Thermal correlation of the spin-½ XY model on the NbO net with two types of bond at T = 8

The infinite NbO net has sites A, B and C in each cell (x,y,z). With a bare letter meaning cell 0, the bonds of type 1 are the translates of A–B, A–B(−1,−1,0), A–C, A–C(−1,0,−1) and B–C(0,1,0); those of type 2 are the translates of B–C(0,0,−1). Each site has Pauli matrices X, Y, Z, and H is the sum of XᵢXⱼ + YᵢYⱼ over bonds of type 1 and −(1/2) XᵢXⱼ − (1/2) YᵢYⱼ over bonds of type 2. Bound ⟨X₁X₂⟩, where spin 1 is on A and spin 2 is on B, in any equilibrium state at temperature T = 8 that has all of H's symmetries.

Bounds are rounded outwards (lower ones down, upper ones up), unless marked "about". Gaps come from the printed numbers.

In equilibrium no local operator a can lower the free energy, which gives the energy–entropy balance ⟨a†[H,a]⟩/T ≥ ⟨a†a⟩ ln(⟨a†a⟩/⟨aa†⟩). The right side is convex, and so at least its tangent (1 + t)⟨a†a⟩ − c⟨aa†⟩ whenever c ≥ eᵗ.

Number the nearby sites 3 = B(−1,−1,0), 4 = C, 5 = C(−1,0,−1), 6 = A(1,1,0), 7 = C(0,1,0), 8 = C(0,0,−1). Then [H, X₁] = −2iZ₁Y₂ − 2iZ₁Y₃ − 2iZ₁Y₄ − 2iZ₁Y₅ and [H, Z₁] = −2iY₁X₂ + 2iX₁Y₂ − 2iY₁X₃ + 2iX₁Y₃ − 2iY₁X₄ + 2iX₁Y₄ − 2iY₁X₅ + 2iX₁Y₅, and so on. Symmetry, with complex conjugation, reduces the averages needed below to m₁ = ⟨X₁X₂⟩, m₂ = ⟨Z₁Z₂⟩, m₃ = ⟨X₂X₇⟩, m₄ = ⟨X₂X₈⟩, m₅ = ⟨X₁X₆⟩, m₆ = ⟨X₁X₇⟩, m₇ = ⟨X₁X₈⟩, m₈ = ⟨X₂X₃⟩ and m₉ = ⟨X₂X₄⟩. Each inequality is scaled to whole numbers.

For a lower bound:
a = X₁X₂ + Y₁Y₂ − Z₁Z₂ has ⟨a†a⟩ = 3 + 4m₁ − 2m₂, ⟨aa†⟩ = 3 + 4m₁ − 2m₂ and ⟨a†[H,a]⟩ = −32m₁ − 8m₃ + 4m₄ − 8m₅ − 8m₆ + 4m₇ − 8m₈ − 16m₉, and with t = 0, c = 1 gives −8m₁ − 2m₃ + m₄ − 2m₅ − 2m₆ + m₇ − 2m₈ − 4m₉ ≥ 0.
a = X₂ − X₁ − iY₁Z₂ + iZ₁Y₂ has ⟨a†a⟩ = 4 − 8m₁ − 4m₂, ⟨aa†⟩ = 4 + 4m₂ and ⟨a†[H,a]⟩ = 8 − 48m₁ − 8m₂ − 8m₃ + 4m₄ + 8m₅ + 8m₆ − 4m₇ + 8m₈ + 16m₉, and with t = 1, c = 11/4 gives 8 + 20m₁ + 36m₂ − 2m₃ + m₄ + 2m₅ + 2m₆ − m₇ + 2m₈ + 4m₉ ≥ 0.
a = Z₂ − iX₁Y₂ + iY₁X₂ − Z₁ has ⟨a†a⟩ = 4 − 8m₁ − 4m₂, ⟨aa†⟩ = 4 + 8m₁ − 4m₂ and ⟨a†[H,a]⟩ = 16 − 64m₁ − 16m₂ − 8m₃ + 4m₄ + 8m₅ + 8m₆ − 4m₇ + 8m₈ + 16m₉, and with t = 3/2, c = 9/2 gives 20 + 96m₁ − 20m₂ − 2m₃ + m₄ + 2m₅ + 2m₆ − m₇ + 2m₈ + 4m₉ ≥ 0.
Added with weights 11, 4, 7, these make 172 + 664m₁ + 4m₂ − 44m₃ + 22m₄ ≥ 0. As no m exceeds 1 in size, m₁ ≥ −121/332, about −0.364.

For an upper bound:
a = Z₁ has ⟨a†a⟩ = 1, ⟨aa†⟩ = 1 and ⟨a†[H,a]⟩ = −16m₁, and with t = 0, c = 1 gives −m₁ ≥ 0.
So m₁ ≤ 0.

Imposing this for every a on k connected sites, at 12 equally spaced t up to ±0.6875, with stationarity and positive density matrices on k + 1 sites, is a semidefinite program. Gaps are relative to the size of a 14-site cluster's uncertified −0.12.
k | shapes of k sites | unknown averages | m₁ ≥ | m₁ ≤ | gap | time
1 | 2 | 6 | −1.000 | 0.001 | 834% | 0.2 s
2 | 3 | 18 | −0.246 | −0.059 | 156% | 0.4 s
3 | 6 | 197 | −0.198 | −0.080 | 98% | 5 s

At k = 3, the range is [−0.653, 0.653] without the balance inequalities, [−0.540, −0.078] with only the negative t, [−0.198, −0.070] with only the positive t, and [−0.207, −0.079] with four t up to ±0.5625. Leaving out stationarity changes neither end by as much as 0.001. At other temperatures, with the t spaced to suit, it is [−0.035, −0.028] at T = 32, [−0.077, −0.051] at T = 16, [−0.513, −0.097] at T = 4 and [−0.626, −0.088] at T = 2.